Effective mass along ∇z from the ground state's density, in a hexagonal lattice with space group P3̄1m

In the infinite continuum, H = −∇² + (∇²√ρ)/√ρ has ground state √ρ, where

ρ = 1 + 0.3 C₁ + 0.15 C₂
C₁ = cos x + cos y + cos(x − y)
C₂ = cos(2x − y + z) + cos(x − 2y − z) + cos(x + y − z)

The coordinates are the phases of the reciprocal basis vectors, in which ∇² = ∂x² + ∂x∂y + ∂y² + 0.5∂z². For small k along ∇z the lowest band is φ|k|². Bound φ = m/m*, which is also a mean-field condensate's superfluid fraction at this density.

Bounds are rounded outwards (lower ones down, upper ones up). Percentages come from the printed numbers.

For periodic u, the state √ρ exp(iκ(z + u)) has energy κ²J, where J = ⟨ρ|∇(z + u)|²⟩ is a mean over the cell. The best u is exact to order κ², so φ = min J/0.5. Subdivision and a term-by-term estimate prove 0.09 ≤ ρ ≤ 2.35, so φ ≥ 0.09. By Cauchy–Schwarz, any conserved current also gives a lower bound. A uniform one gives φ ≥ 1/⟨1/ρ⟩ ≥ 0.82, and straight streamlines (Leggett) the mean of each line's harmonic mean, φ ≥ 0.95. At fixed z, ρ averages to 1, so no u(z) improves on φ ≤ 1.

Any u has a residual r = ∇·ρ∇(z + u), and correcting it would lower J by exactly ⟨r (−∇·ρ∇)⁻¹ r⟩. Replacing ρ there by its extremes puts the minimum between J − R/0.09 and J − R/2.35, where R = ⟨r (−∇²)⁻¹ r⟩. These six waves are needed, with −∇²f = tf:

wave | t | mean square
f₁ = sin(2x − y + z) − sin(x − 2y − z) − sin(x + y − z) | 3.5 | 3/2
f₂ = [cos x + cos y + cos(x − y)] sin z | 1.5 | 3/4
f₃ = [cos 2x + cos 2y + cos(2x − 2y)] sin z | 4.5 | 3/4
f₄ = sin(2x − y − 2z) − sin(x − 2y + 2z) − sin(x + y + 2z) | 5 | 3/2
f₅ = sin(3x − 2y + z) + sin(3x − y + z) − sin(2x − 3y − z) − sin(2x + y − z) − sin(x − 3y − z) − sin(x + 2y − z) | 7.5 | 3
f₆ = sin(4x − 2y + 2z) − sin(2x − 4y − 2z) − sin(2x + 2y − 2z) | 14 | 3/2

∇z·∇C₁ = 0 and ∇z·∇C₂ = −0.5 f₁. So u = 0 has r = −0.075 f₁ and R = 0.075²×(3/2)/3.5 ≈ 0.002411, giving 0.9464 ≤ φ ≤ 0.9980, which gains nothing from below. Next vary u in f₁.

−∇·(C₁∇f₁) = 2 f₂ + (7/2) f₃ + (5/2) f₅
−∇·(C₂∇f₁) = −(5/2) f₄ + (7/2) f₆

With coefficient c₁, J = 0.5 + 0.225 c₁ + 5.25 c₁². Near its minimum, u = −0.021 f₁ has J ≈ 0.49759 and
r = −0.0015 f₁ + 0.0126 f₂ + 0.02205 f₃ − 0.007875 f₄ + 0.01575 f₅ + 0.011025 f₆.
Then R ≈ 0.000292 (its largest parts being 34% from f₅, 28% from f₃ and 27% from f₂), so 0.9886 ≤ φ ≤ 0.9950. The best u has the symmetry of ∇z·∇ρ, and all such waves up to a cutoff give:

symmetrized waves in u | J/0.5 ≤ | φ ≥ | φ ≤ | width/(1 − φ) | time
7 with t ≤ 3.5 | 0.9951 | 0.9901 | 0.9949 | 88% | 1 ms
18 with t ≤ 7.5 | 0.99465 | 0.99388 | 0.99462 | 14% | 6 ms
41 with t ≤ 14 | 0.99457 | 0.99441 | 0.99457 | 2.9% | 7 ms
92 with t ≤ 25.5 | 0.994551 | 0.994530 | 0.994550 | 0.37% | 2 ms
206 with t ≤ 45 | 0.9945478 | 0.9945462 | 0.9945477 | 0.028% | 9 ms
460 with t ≤ 79.5 | 0.99454751 | 0.99454739 | 0.99454750 | 0.0020% | 29 ms

So 1.00548239 ≤ m*/m ≤ 1.00548251. Second order in ρ − 1 gives 1 − 0.002411/0.5, which is provably too high, by about 12% of 1 − φ. Along ∇x, φ lies in [0.91373, 0.91381], so that direction is heavier.

Changing the modulation gives:

ρ | second order | certified φ
1 + 0.15 C₁ + 0.075 C₂ | 0.99879 | [0.99875, 0.99876]
1 − 0.15 C₁ − 0.075 C₂ | 0.99879 | [0.99874, 0.99875]
1 + 0.15 C₂ | 0.99518 | [0.99510, 0.99511]
1 + 0.3 C₁ | 1 | 1